Is there a bond in the 5gφ state of an electron and the charges 1 and 2/3?

An electron in ℝ³ has H = −½Δ − 1/r_A − 2/(3r_B) in atomic units, with A and B fixed R apart. In ξ = (r_A+r_B)/R and η = (r_B−r_A)/R, the level that becomes 5g in the united atom, 5gφ, has axial angular momentum m = 3, no node in ξ and one node in η. With its energy E(R), does W = E + 2/(3R) have a well, or dip under its limit at infinite R?

Bounds are rounded outwards (lower ones down, upper ones up), with the well's depth rounded down and distances after "good to" up. The percentage comes from the printed numbers.

4fφ and 5gφ never cross, so at large R they end at −1/32 (n = 4 on A) and −1/50 (n = 5 on A), 5gφ with parabolic numbers n₁ = 0, n₂ = 1. There W ≈ −1/50 − 5/R² + 150/R³ (uncertified), which attracts at long range through the n = 5 state's dipole in the field of charge 2/3.

With E = −2p²/R², 2r_Ar_B(H−E) is the sum of X = −∂(ξ²−1)∂ + 9/(ξ²−1) + p²(ξ²−1) − (5/3)Rξ on ξ > 1 and Y = −∂(1−η²)∂ + 9/(1−η²) + p²(1−η²) − (1/3)Rη on |η| < 1. X's lowest eigenvalue α and Y's second β grow with p and cancel at the level, so 5gφ lies above a trial energy exactly when α + β > 0 there. On Laguerre and Legendre series, X and Y are diagonal plus a sum of squares. Dropping the squares beyond a cut gives exact floors under α and β, and zeroing the coefficients beyond it gives ceilings.
An uncertified scan of the curve suggests three distances, and their energies the trial value W = −0.022, where p² = (1/3)R + 0.011R²:
R = 30, p² ≈ 19.900: α ≥ −34.4 and β ≥ 34.7, so α + β ≥ 0.3.
R = 40, p² ≈ 30.933: α ≤ −44.0 and β ≤ 43.5, so α + β ≤ −0.5.
R = 50, p² ≈ 44.167: α ≥ −53.2 and β ≥ 53.8, so α + β ≥ 0.6.
So W is under −0.022 at 40 but above it at 30 and 50, and has a minimum between. Shorter cuts at N Laguerre and L Legendre terms show how many that takes:
N | L | W(30) ≥ | W(40) ≤ | W(50) ≥ | well? | time
2 | 3 | −0.03600 | −0.02117 | −0.05256 | undecided | 4 ms
2 | 5 | −0.02325 | −0.02214 | −0.02612 | undecided | 4 ms
2 | 7 | −0.02212 | −0.02225 | −0.02262 | undecided | 5 ms
3 | 9 | −0.02172 | −0.02232 | −0.02173 | yes | 4 ms

Closer triples narrow it. W(38) is at least 1.6×10⁻⁵ under W(36) and 4.1×10⁻⁵ under W(40). W(37.4) is at least 6.1×10⁻⁷ under W(37.2) and 2.3×10⁻⁸ under W(37.6). So a minimum lies within 0.2 of 37.4, where W ≤ −0.02236.

Here are more enclosures along 5gφ. The kinetic energy T, and W's slope, which the virial theorem gives as −(W+T)/R from unrounded values, are uncertified.
R | E | W + 1/50 | T | slope
22 | [−0.04826, −0.04825] | [0.00204, 0.00206] | 0.0364 | −0.00084
30 | [−0.04394, −0.04393] | [−0.00172, −0.00170] | 0.0280 | −0.00021
38 | [−0.03992, −0.03991] | [−0.00238, −0.00236] | 0.0221 | 7.7×10⁻⁶
47 | [−0.03612, −0.03611] | [−0.00194, −0.00192] | 0.0186 | 7.1×10⁻⁵
60 | [−0.03221, −0.03220] | [−0.00110, −0.00108] | 0.0183 | 4.6×10⁻⁵
94 | [−0.02753, −0.02752] | [−0.00044, −0.00042] | 0.0196 | 8.4×10⁻⁶
120 | [−0.02584, −0.02583] | [−0.00029, −0.00027] | 0.0198 | 4.2×10⁻⁶

To cover the gaps between these points, note that the product RE falls as R grows, with slope −T. So a floor under E at R keeps W ≥ −0.0245 inwards as far as (RE + 2/3)/(−0.0245):
E(120) ≥ −0.0259 gives RW ≥ −3.108 + 2/3, good to 100.
E(100) ≥ −0.0271 gives RW ≥ −2.71 + 2/3, good to 84.
E(84) ≥ −0.0285 gives RW ≥ −2.394 + 2/3, good to 71.
E(71) ≥ −0.0302 gives RW ≥ −2.1442 + 2/3, good to 61.
E(61) ≥ −0.032 gives RW ≥ −1.952 + 2/3, good to 52.5.
E(52.5) ≥ −0.0343 gives RW ≥ −1.80075 + 2/3, good to 46.3.
E(46.3) ≥ −0.0364 gives RW ≥ −1.68532 + 2/3, good to 41.6.
E(41.6) ≥ −0.0383 gives RW ≥ −1.59328 + 2/3, good to 37.9.
E(37.9) ≥ −0.04 gives RW ≥ −1.516 + 2/3, good to 34.7.
E(34.7) ≥ −0.0416 gives RW ≥ −1.44352 + 2/3, good to 31.8.
E(31.8) ≥ −0.043 gives RW ≥ −1.3674 + 2/3, good to 28.7.
E(28.7) ≥ −0.0447 gives RW ≥ −1.28289 + 2/3, good to 25.2.
E(25.2) ≥ −0.0466 gives RW ≥ −1.17432 + 2/3, good to 20.8.
E(20.8) ≥ −0.049 gives RW ≥ −1.0192 + 2/3, good to 14.4.
E(14.4) ≥ −0.0522 gives RW ≥ −0.75168 + 2/3, good to 4.
E(4) ≥ −0.0554 gives RW ≥ −0.2216 + 2/3, good to 0.
That is 16 steps. W ≥ −0.0228 takes 36 steps (0.2 s). W ≥ −0.02243 takes 95 steps (0.4 s).

So the least W for R ≤ 120 is in [−0.02243, −0.02236], a gap of 3.0% of the depth 0.00236 that comes next. 5gφ is bound by at least 0.00236 hartree (0.064 eV) against −1/50. Multiplying both charges by t, at R/t, multiplies E by t² and the repulsion by t³, so it stays bound for t < 1 + 0.00236×37.4/(2/3), which is at least 1.13.